Weighted clusters for the mixed-spin (1/2, 1) Heisenberg model on a bond-depleted triangular lattice, J = (1, 1, 1)

Spins 1/2 (A and C sites) and 1 (B sites) sit on an infinite triangular lattice with 1/9 of its bonds removed. Its 2D cell has nine sites (A1, A2, B, C1 to C6), and C3(0,1) is C3 shifted by (0,1) cells. Each cell's 24 bonds form three symmetry classes:
class 1, J₁ = 1: A1–C1, A1–C2, A1–C3(0,1), A1–C4(0,1), A1–C5(1,0), A1–C6(1,0), A2–C1(0,−1), A2–C2(−1,0), A2–C3(−1,0), A2–C4, A2–C5, A2–C6(0,−1) (making a connected net)
class 2, J₂ = 1: C1–C2, C1–C6, C2–C3, C3–C4, C4–C5, C5–C6 (making hexagons)
class 3, J₃ = 1: B–C1, B–C2, B–C3, B–C4, B–C5, B–C6 (making six-arm stars)
H = Σ J Sᵢ·Sⱼ counts each bond once, with ħ = 1. Bound the ground-state energy per site, e.

Bounds are rounded outwards (lower ones down, upper ones up). Unless stated otherwise, gaps and percentages come from the printed numbers.

Let c₁, c₂, c₃ be the means of ⟨S·S⟩ over each class. Then e = (4/3)c₁ + (2/3)c₂ + (2/3)c₃. Adding angular momenta shows 6c₁ ≥ −2 on a six-arm star (A1, C1, C2, C3(0,1), C4(0,1), C5(1,0), C6(1,0)), 2c₁ + c₂ ≥ −3/4 on a triangle (A1, C1, C2) and 2c₂ + 3c₃ ≥ −2 on a braced square (C2, B, C1, C3). Multiplying by 4/27, 2/9 and 2/9 and summing gives e ≥ −0.9075.

Any state bounds e from above. These repeat a unit along the given cell vectors, perhaps with commuting or disjoint gates on top, so that interval arithmetic can evaluate them on the infinite lattice.
optimized unit | repeated by | e ≤
nine unentangled spins | (1,0) (0,1) | −0.5 + 10⁻⁶
nine spins with 24 commuting gates exp(−iθSᶻSᶻ), one a bond, in local axes | (1,0) (0,1) | −0.6542
two 9-site clusters | (1,0) (1,−2) | −0.6181
two 9-site clusters joined by four 4-site gates | (1,0) (1,−2) | −0.6677

For Anderson's cluster bound, spread one cell's total couplings, 12 for c₁, 6 for c₂ and 6 for c₃, over the matching terms in a cluster, to make an operator W. Averaged over its symmetry copies, ⟨W⟩ = 9e in the ground state, so e ≥ λ/9 for its lowest eigenvalue λ. The weights can be tuned, and other terms added with weights that cancel over equivalent places, since neither changes that average. These are six of 49 clusters tried with tuned weights, each the best trade-off of bound and simplicity in its size range, except V, picked as a weaker contrast:
I, C1 with its five neighbours: C1, B, C2, C6, A1, A2(0,1)
II, a triangle with five of its seven neighbours: B, C1, C6, A2(0,1), C2, C5, A1, A1(−1,0)
III, a class-1 bond with seven of its eight neighbours and one further site: A1, C1, C2, B, C6, A2(0,1), C4(0,1), C3(0,1), C5(1,0), C3
IV, a class-1 bond with its eight neighbours and three further sites: A1, C1, C2, B, C6, A2(0,1), C4(0,1), C3(0,1), C5(1,0), C6(1,0), A2(1,0), C3, C5
V, B with its six neighbours and six further sites: B, C1, C2, C3, C4, C5, C6, A1, A2, A1(−1,0), A1(0,−1), A2(1,0), A2(0,1)
VI, C1 with its five neighbours and eight further sites: C1, B, A1, A2(0,1), C4(0,1), C4, C2, C6, C3, C5, C3(0,1), C5(0,1), C5(1,0), C3(−1,1)

The table has certified lower bounds on e, with the number of free weights in brackets. The gap is from a row's best bound to the best trial state's energy, relative to that energy's magnitude, 0.6677.
cluster | sites | bonds by class | equal weights | tuned weights | added pair terms | added four-site terms | gap | seconds
I | 6 | 4+2+3 | −0.9092 | −0.8486 (2) | none free | −0.8486 (3) | 27% | <0.1
II | 8 | 6+3+4 | −0.8765 | −0.8372 (4) | −0.8296 (6) | −0.8274 (26) | 24% | 0.3
III | 10 | 8+4+4 | −0.8656 | −0.7806 (13) | −0.7725 (27) | not run | 16% | 0.7
IV | 13 | 12+6+5 | −0.8395 | −0.7302 (20) | −0.7211 (56) | not run | 8.0% | 10
V | 13 | 12+6+6 | −0.8038 | none free | none free | none free | 20% | 0.3
VI | 14 | 10+8+6 | −0.7810 | −0.7312 (10) | −0.7204 (29) | not run | 7.9% | 20
On VI, tuned weights close 44% of the gap from −0.7810 and added pair terms 9.5%. The 10 sites of III beat the 13 of V by 0.0313.

Number the sites of VI from 1 to 14. Each row's terms share its weight evenly.
for | terms | equal weight | mean in a ground state of that W | tuned weight
c₁ | 1–3, 1–4 | 2.4 | −0.314 | 3.28
c₁ | 3–5, 4–5 | 2.4 | −0.058 | 2.14
c₁ | 3–7, 4–8 | 2.4 | −0.349 | 2.79
c₁ | 3–11, 4–12 | 2.4 | −0.133 | 2.16
c₁ | 3–13, 4–14 | 2.4 | −0.463 | 1.63
c₂ | 1–7, 1–8 | 1.5 | 0.206 | 3.28
c₂ | 5–11, 5–12 | 1.5 | −0.453 | 1.09
c₂ | 6–9, 6–10 | 1.5 | −0.399 | 0.83
c₂ | 7–9, 8–10 | 1.5 | −0.007 | 0.8
c₃ | 1–2 | 1 | −0.652 | 1.43
c₃ | 2–6 | 1 | −0.125 | 0.82
c₃ | 2–7, 2–8 | 2 | −0.633 | 2.13
c₃ | 2–9, 2–10 | 2 | −0.423 | 1.62
Equal weights let c₁ be −0.463 on 3–13 but −0.058 on the equivalent 3–5. Tuning gives these two terms the weights 0.82 and 1.1, and both means become −0.302 in a mixture of the tuned W's lowest states. For total Sᶻ = 1/2, 3/2, 5/2, 7/2, 9/2, W's lowest levels are −6.5808, −6.5808, −6.5808, −6.5804, −4.2683, and no other sector goes below the least of them. With these rounded weights, interval Cholesky factorization proves W ≥ −6.5809, so e ≥ −0.7313. The table's −0.7312 comes from a separate certificate, with the weights tuned to seven decimals.

That optimum still tells apart operators that the lattice makes equivalent. Added terms equalize the sets (a), (b) and (c) in turn, each the best of up to four tried, using nine of the 19 further free weights.
set | added terms | mean just before its turn | weight
(a) | S·S on 1–11, 1–12 | 0.192 | −0.68
(a) | S·S on 1–13, 1–14 | 0.155 | −0.14
(a) | S·S on 5–7, 5–8 | 0.213 | 0.02
(a) | S·S on 9–13, 10–14 | 0.180 | 0.06
(a) | S·S on 11–13, 12–14 | 0.206 | 0.74
(b) | S·S on 5–13, 5–14 | 0.214 | 0.53
(b) | S·S on 7–11, 8–12 | 0.090 | −0.53
(c) | S·S on 1–9, 1–10 | 0.212 | −1.07
(c) | S·S on 6–7, 6–8 | 0.234 | 0.52
(c) | S·S on 7–8 | 0.216 | −0.07
(c) | S·S on 9–10 | 0.249 | 0.57
(c) | S·S on 11–12 | 0.222 | 0.05
The 13 earlier weights are now 3.37, 2.03, 2.59, 2.07, 1.94, 3.55, 0.9, 0.92, 0.63, 1.44, 0.87, 2.08, 1.61. With this rounding, W ≥ −6.5028, so e ≥ −0.7226, a gain of 0.0087. With unrounded weights, the three steps bring 23%, 46% and 31% of the gain. The table's −0.7204 comes from a separate certificate, with all 29 free weights tuned to seven decimals.

The best lower bound is the table's entry for VI with added pair terms, whose certificate isn't printed. So −0.7204 ≤ e ≤ −0.6677, which is 0.1677 to 0.2204 below the unentangled state's −0.5. Diagonalizing 18 sites with periods (1,0) (1,−2) gives an uncertified −0.6996.
uncertified mean | optimum of cluster VI | best trial state | difference × coefficient in e
c₁ | −0.3184 | −0.3004 | 0.0240
c₂ | 0.1563 | 0.2297 | 0.0489
c₃ | −0.6000 | −0.6306 | −0.0204
The last column adds up to 0.0525, which differs from cluster VI's gap of 0.0527 owing to rounding.

Retuning cluster IV, without added terms, at other values of J₂ gives these bounds, beside its uncertified means:
J₂ | e ≥ | c₁ | c₂ | c₃
0.25 | −0.8495 | −0.32 | 0.24 | −0.69
0.5 | −0.8093 | −0.32 | 0.24 | −0.69
0.75 | −0.7694 | −0.32 | 0.24 | −0.69
1.25 | −0.7299 | −0.24 | −0.09 | −0.50
1.5 | −0.7502 | −0.22 | −0.15 | −0.45
2 | −0.8181 | −0.18 | −0.27 | −0.33
Used as a trial state at another J₂, the original ground state has energy e + ((2/3)c₂)(J₂ − 1), which can't be below that row's bound. Since e ≤ −0.6677, J₂ = 2 gives c₂ ≥ (−0.8181 + 0.6677)/(2/3) ≥ −0.226.